Ground-state bootstrap of a pair of double wells

On the whole of ℝ², with ħ = 1, H = ½(p_x² + p_y²) + V and
  V = −0.5(x² + y²) + (x⁴ + y⁴) + (x² − y²)².
Bound the ground energy E₀ on both sides.

Bounds, including derived ones, are rounded outwards (lower ones down, upper ones up). Widths and growth factors come from the printed numbers, and keep two significant digits.

Expanded, V = 2x⁴ − 2x²y² + 2y⁴ − 0.5x² − 0.5y². The ground state is invariant under y → −y, x → −x and (x, y) → (y, x). The partial derivatives of V are
  V_x = 8x³ − 4xy² − x
  V_y = −4x²y + 8y³ − y
Stationarity, ⟨[H, O]⟩ = 0, gives
  O = xp_x: ⟨p_x²⟩ = 8⟨x⁴⟩ − 4⟨x²y²⟩ − ⟨x²⟩
So E₀ = ⟨ε⟩, with ε = 6x⁴ − 6x²y² + 6y⁴ − x² − y².

Every state has ⟨O†O⟩ ≥ 0, and the ground state also has ⟨O†[H, O]⟩ ≥ 0, as O cannot lower its energy. For O = ∂_x + W, with a polynomial W, these are ⟨P⟩ ≥ 0 and ⟨N⟩ ≥ 0, where
  P = xV_x + W² − W_x, N = ½V_xx − 2WV_x + 0.5|∇W|², and likewise in the other variables.

From below:
  O = ∂_x + x: P₁ = 8x⁴ − 4x²y² − 1
  O = ∂_y + y: P₂ = −4x²y² + 8y⁴ − 1
  ε − 0.5P₁ − 0.5P₂ = 2x⁴ − 2x²y² + 2y⁴ − x² − y² + 1
This equals 0.47 + vᵀGv, where the positive pivots of G's Gaussian elimination show that it is a sum of squares:
  v = (y², x², 1), G = [2, −1, −0.5; −1, 2, −0.5; −0.5, −0.5, 0.53], pivots ≈ 2.0, 1.5, 0.030
Hence E₀ ≥ 0.47.

From above:
  O = ∂_x + 4x: N₃ = −64x⁴ + 32x²y² + 20x² − 2y² + 7.5
  O = ∂_y + 4y: N₄ = 32x²y² − 64y⁴ − 2x² + 20y² + 7.5
  −ε − 0.11N₃ − 0.11N₄ = 1.04x⁴ − 1.04x²y² + 1.04y⁴ − 0.98x² − 0.98y² − 1.65
This equals −2.6 + vᵀGv:
  v = (y², x², 1), G = [1.04, −0.52, −0.49; −0.52, 1.04, −0.49; −0.49, −0.49, 0.95], pivots ≈ 1.0, 0.78, 0.027
Hence E₀ ≤ 2.6.

Give weight 1 to x and y and weight 2 to each momentum. Both conditions, for all O up to a total weight, and stationarity, for products of two such O, form a semidefinite program in the moments. Its least and greatest ⟨H⟩ bound E₀, and its duals are checked exactly. The width between the bounds is relative to the zero-point energy, E₀ − min V ≈ 1.43.

constraints | free moments | lower | upper | width | seconds
⟨V⟩ with position moments only | 3 | −0.1251 | none | — | 0.02
weight 2, without ⟨O†[H, O]⟩ ≥ 0 | 3 | 0.49 | none | — | 0.02
weight 2 (8 operators) | 3 | 0.49 | 2.57 | 1.5 | 0.04
weight 3 (16 operators) | 6 | 1.291 | 1.45 | 0.11 | 0.07
weight 4 (30 operators) | 10 | 1.30481 | 1.3098 | 0.0035 | 0.1
weight 5 (50 operators) | 15 | 1.3050723 | 1.305099 | 1.9×10⁻⁵ | 0.1
weight 6 (80 operators) | 21 | 1.30507458 | 1.30507478 | 1.4×10⁻⁷ | 0.3

Trial states give E₀ ≤ 1.3120 (Hartree product) and E₀ ≤ 1.30507461 (44 oscillator states a variable). The bootstrap's upper bound passes the first at weight 4.

With constraints left out at weight 4, each bound's distance from the opposite end of the best interval, [1.30507458, 1.30507461], grows by the factor in brackets:

restriction | lower | upper
momenta appear in no product | 1.281 (×91) | 2.57 (×270)
no product of two momenta | 1.3039 (×4.4) | 1.3114 (×1.3)
⟨O†O⟩ only without momenta | 0.70 (×2300) | 1.67 (×77)
⟨O†[H, O]⟩ ≥ 0 only to weight 3, stationarity kept | 1.291 (×53) | 1.45 (×31)
⟨O†O⟩ only to weight 3 | 1.292 (×49) | 1.378 (×15)

The same constraints bound other means. The further columns are uncertified.

mean of | certified at weight 4 | a loose optimum at weight 2, without ⟨O†[H, O]⟩ ≥ 0 | Hartree product state
x² | [0.2724, 0.2756] | 0.50 | 0.27
x²y² | [0.0813, 0.0838] | 0.25 | 0.074
x⁴ | [0.1950, 0.1967] | 0.25 | 0.19
p_x² | [0.9616, 0.9647] | 0.50 | 0.97

The covariance of x² and y² is in [0.0053, 0.0096], so they are correlated. O = x − 0.13x³ + 0.08xy² has zero mean, ⟨O[H, O]⟩ ≤ 0.4296 and ⟨O²⟩ ≥ 0.2373, so E₁ − E₀ ≤ 1.811 (diagonalization gives 1.784). The variance of x is at least 0.272, so the dipole sum rule makes its polarizability at least 4 × 0.272² ≥ 0.295.